The saturation field of the spin-(1, ½, ½, 1) Heisenberg orthogonal-dimer chain

Each cell n ∈ ℤ has spins aₙ, bₙ, cₙ and dₙ of lengths 1, ½, ½ and 1 (ħ = 1), and

H = H₀ − h Sᶻ_total, with H₀ = Σₙ [aₙ·bₙ + aₙ·cₙ + bₙ·dₙ + cₙ·dₙ − 0.75 (bₙ·cₙ + dₙ·aₙ₊₁)].

Bracket h_sat, the least h at which the polarized state is a ground state.

Upper bounds are rounded up.

The polarized state has ⟨H₀⟩ = 4 × 1/2 − 0.75 × 1/4 − 0.75 × 1 = 1.0625 per cell. A magnon (one spin lowered by a step) of momentum k costs an eigenvalue of h + T, where the Hermitian matrix T has

T_aa = −0.25, T_bb = −1.625, T_cc = −1.625, T_dd = −0.25, T_ab = 0.5√2, T_ac = 0.5√2, T_ad = −0.75 e^(−ik), T_bc = −0.375, T_bd = 0.5√2, T_cd = 0.5√2.

With u = cos k, det(h + T) = (h − 1.25)(h³ − 2.5h² − 1.5h − 1.5u + 1.5). This is h(h − 3)(h + 0.5)(h − 1.25) at k = 0 and (h − 1)(h − 1.25)(h² − 1.5h − 3) at k = π. Over all k, the largest root in h occurs at k = 0. Below it a magnon lowers the energy, so h_sat ≥ h₁ = 3, where det(h + T) = −2.625(u − 1).

For each spin let ν = s − Sᶻ and β = S⁺/√(2s). Then, summing the quadratic form over sites, H = const + β†(h + T)β + V, with

V = Σₙ [ν(aₙ)ν(bₙ) + ν(aₙ)ν(cₙ) + ν(bₙ)ν(dₙ) + ν(cₙ)ν(dₙ) − 0.75 [ν(bₙ)ν(cₙ) + ν(dₙ)ν(aₙ₊₁)] + (h − 0.25) ν(aₙ)(ν(aₙ) − 1)/2 + (h − 0.25) ν(dₙ)(ν(dₙ) − 1)/2].

At h = 3, with |A|² = A†A, β†(h + T)β = Σₙ [(1/88) |4a⁺ₙ + 11b⁺ₙ − 3c⁺ₙ + 4d⁺ₙ|² + (7/22) |a⁺ₙ + 2c⁺ₙ + d⁺ₙ|² + (3/8) |d⁺ₙ − a⁺ₙ₊₁|² + (1/2) |a⁺ₙ − d⁺ₙ|²]. Magnons attract through ν(bₙ)ν(cₙ) and ν(dₙ)ν(aₙ₊₁), so h₁ might not suffice.

From above, H is the sum of the translates of

K = a₁·b₁ + a₁·c₁ + b₁·d₁ + c₁·d₁ − (3/4) (b₁·c₁ + d₁·a₂) − h[(1/2) (aᶻ₁ + aᶻ₂) + bᶻ₁ + cᶻ₁ + dᶻ₁],

whose polarized state lies below all its states with 1, 2, 3 and 4 magnons beyond h ≈ 3.584, 2.888, 2.138 and 1.698 respectively (no larger number needs more than the highest of these), so h_sat ≤ 3.584. Adding to K the best terms that cancel between translates gives 3.00001.

So 3 ≤ h_sat ≤ 3.00001, which is within 0.00001 of h₁. The upper bound comes from K with the best terms added, by a separate certificate that is not printed.

With coupling g on bₙ·cₙ + dₙ·aₙ₊₁, the cluster a₁…c₂ confirms each h₁ as h_sat to 0.00001:

g | h₁ | reached at
each of −0.375, −1.125, −1.5, −2.25 and −3 | 3 | k = 0